The order of the low levels of He₄H₂⁸⁺ (regular octahedron, R = 2.5 bohr)

Two electrons move in the continuum around fixed nuclei: He(1) and He(2) are the poles of a regular octahedron with every edge R, and He(3), H(1), He(4) and H(2) go round its equator, where R = 2.5. In atomic units Ĥ = h₁ + h₂ + 1/r₁₂, with h = −∇²/2 − 2/r_He(1) − 2/r_He(2) − 2/r_He(3) − 1/r_H(1) − 2/r_He(4) − 1/r_H(2). Energies omit the nuclear repulsion, 8·2/2.5 + 4·4/2.5 + 1/3.5355 + 2·4/3.5355 ≈ 15.346. The point group is D4h, with He(1) at (0, −1.77, 0) and H(1) at (0, 0, 1.77) and the others placed by symmetry. Levels are numbered 1¹A₁g, 2¹A₁g, … in each sector. How much of their order can be proved?

Bounds are rounded outwards (lower ones down, upper ones up). Gaps come from the printed numbers.

The states of h below −2.32 are counted by the eigenvalues above 1 of its Birman–Schwinger kernel. Expanding that in 1710 Sturmians, with a bound on the rest, shows that eigenvalue number 23 is at most 0.97, so there are only 22: 4×a₁g + 4×eu + 2×b₁g + 3×a₂u + b₂g + eg + b₂u + b₁u. Gaussian orbitals |i⟩ approximate those, and b₂g + a₁g + eg + eu more allow for correlation. Bounds on their residuals prove h ≥ Σ eᵢ|i⟩⟨i| − 2.32(1 − P), where P projects on all 28. These are the main ones used below, with their radius about the centre of charge, their mean inverse distance from each kind of centre (which shows where they sit) and their e:

orbital | √⟨r²⟩ | ⟨1/r_He(1)⟩ | ⟨1/r_H(1)⟩ | e
1a₁g | 1.64 | 0.71 | 0.46 | −5.309
1eu | 1.82 | 0.78 | 0.42 | −5.007
1b₁g | 1.90 | 0.83 | 0.40 | −4.796
1a₂u | 1.80 | 0.45 | 0.74 | −4.034
2a₁g | 1.7 | 0.60 | 0.63 | −3.989

Without repulsion a configuration has its bare energy, the sum of its e. A state with an electron outside P is only known to lie above −5.309 − 2.32 = −7.629, a ceiling on every bound from these orbitals. Bazley's projection restores part of the repulsion: by Cauchy–Schwarz, 1/r₁₂ is at least the operator that is (Q r₁₂ Q)⁻¹ on a set Q of configurations and 0 elsewhere, so that replacement lowers every level. Here Q holds all 784 products, and the true Ĥ in the same space gives upper bounds (26 s). Each gap is relative to the level's distance below the one-electron ion at −5.308.

level | leading configuration (uncertified) | its bare energy | lower | upper | gap
1¹A₁g | (1a₁g)² 90% | −5.309 − 5.309 = −10.618 | −10.120 | −10.108 | 0.25%
1³Eu | 1a₁g 1eu 98% | −5.309 − 5.007 = −10.316 | −9.938 | −9.932 | 0.13%
1¹B₁g | 1a₁g 1b₁g 56% | −5.309 − 4.796 = −10.105 | −9.750 | −9.744 | 0.14%
1¹Eu | 1a₁g 1eu 80% | −5.309 − 5.007 = −10.316 | −9.729 | −9.708 | 0.48%
1³B₁g | 1a₁g 1b₁g over 99% | −5.309 − 4.796 = −10.105 | −9.673 | −9.662 | 0.25%
1³A₂g | (1eu)² over 99% | −5.007 − 5.007 = −10.014 | −9.594 | −9.585 | 0.21%
1¹B₂g | (1eu)² 99% | −5.007 − 5.007 = −10.014 | −9.591 | −9.582 | 0.21%
2¹A₁g | (1eu)² 58% | −5.007 − 5.007 = −10.014 | −9.468 | −9.445 | 0.56%
2³Eu | 1eu 1b₁g 98% | −5.007 − 4.796 = −9.803 | −9.439 | −9.431 | 0.19%
2¹B₁g | (1eu)² 50% | −5.007 − 5.007 = −10.014 | −9.113 | −8.988 | 3.4%
2¹Eu | 1eu 1b₁g 66% | −5.007 − 4.796 = −9.803 | −9.016 | −8.917 | 2.7%
3¹A₁g | 1a₁g 2a₁g 42% | −5.309 − 3.989 = −9.298 | −8.960 | −8.904 | 1.6%
1³A₂u | 1a₁g 1a₂u 99% | −5.309 − 4.034 = −9.343 | −8.906 | −8.895 | 0.31%
1¹A₂u | 1a₁g 1a₂u 97% | −5.309 − 4.034 = −9.343 | −8.843 | −8.824 | 0.54%
1³A₁g | 1a₁g 2a₁g 98% | −5.309 − 3.989 = −9.298 | −8.839 | −8.817 | 0.63%
4¹A₁g | 1a₁g 2a₁g 51% | −5.309 − 3.989 = −9.298 | −8.680 | −8.569 | 3.4%
1³Eg | 1eu 1a₂u 98% | −5.007 − 4.034 = −9.041 | −8.609 | −8.598 | 0.33%
1¹Eg | 1eu 1a₂u 96% | −5.007 − 4.034 = −9.041 | −8.606 | −8.594 | 0.37%
3³Eu | 1eu 2a₁g 98% | −5.007 − 3.989 = −8.996 | −8.557 | −8.537 | 0.62%
3¹Eu | 1eu 2a₁g 75% | −5.007 − 3.989 = −8.996 | −8.465 | −8.399 | 2.1%
1³B₂u | 1b₁g 1a₂u 97% | −4.796 − 4.034 = −8.830 | −8.413 | −8.399 | 0.45%
1¹B₂u | 1b₁g 1a₂u 97% | −4.796 − 4.034 = −8.830 | −8.412 | −8.397 | 0.49%

The same calculation puts every other level at −8.362 or above, so exactly 9·1 + 4·2 + 5·3 + 4·6 = 56 states lie lower, counting each level's spin and spatial degeneracy. The proved order is 1¹A₁g < 1³Eu < 1¹B₁g < 1¹Eu < 1³B₁g < {1³A₂g, 1¹B₂g} < 2¹A₁g < 2³Eu < {2¹B₁g, 2¹Eu, 3¹A₁g, 1³A₂u} < {1¹A₂u, 1³A₁g} < {4¹A₁g, 1³Eg, 1¹Eg} < 3³Eu < {3¹Eu, 1³B₂u, 1¹B₂u}, with chains of overlapping enclosures in braces. Within braces, 2¹B₁g lies below 3¹A₁g and 1³A₂u; 2¹Eu lies below 1³A₂u. Repulsion puts 2³Eu below 2¹B₁g, although 1eu 1b₁g starts 0.211 above (1eu)².

Separate Temple–Lehmann bounds with correlated Gaussians narrow 1¹A₁g to [−10.110316, −10.110062], 1³Eu to [−9.933289, −9.932529], 1¹B₁g to [−9.7450239, −9.7449508] and 2³Eu to [−9.4335, −9.4316].

Where one configuration makes up at least half of both a triplet and a singlet of the same symmetry, the best of these enclosures test Hund's rule. The means are those of the pure configuration in each spin:

configuration | levels | ⟨r₁₂⟩ | ⟨1/r₁₂⟩ | singlet − triplet | lower level
1a₁g 1eu | 1³Eu, 1¹Eu | 2.77, 1.75 | 0.396, 0.808 | [0.203529, 0.225289] | triplet
1a₁g 1b₁g | 1³B₁g, 1¹B₁g | 2.43, 2.20 | 0.449, 0.745 | [−0.0830239, −0.0719508] | singlet
1eu 1b₁g | 2³Eu, 2¹Eu | 2.98, 1.84 | 0.368, 0.866 | [0.4156, 0.5165] | triplet
1a₁g 1a₂u | 1³A₂u, 1¹A₂u | 2.43, 2.17 | 0.460, 0.561 | [0.052, 0.082] | triplet
1a₁g 2a₁g | 1³A₁g, 4¹A₁g | 2.28, 2.17 | 0.493, 0.640 | [0.137, 0.270] | triplet
1eu 1a₂u | 1³Eg, 1¹Eg | 2.45, 2.43 | 0.456, 0.480 | [−0.008, 0.015] | undecided
1eu 2a₁g | 3³Eu, 3¹Eu | 2.48, 2.23 | 0.470, 0.596 | [0.072, 0.158] | triplet
1b₁g 1a₂u | 1³B₂u, 1¹B₂u | 2.50, 2.50 | 0.446, 0.457 | [−0.013, 0.016] | undecided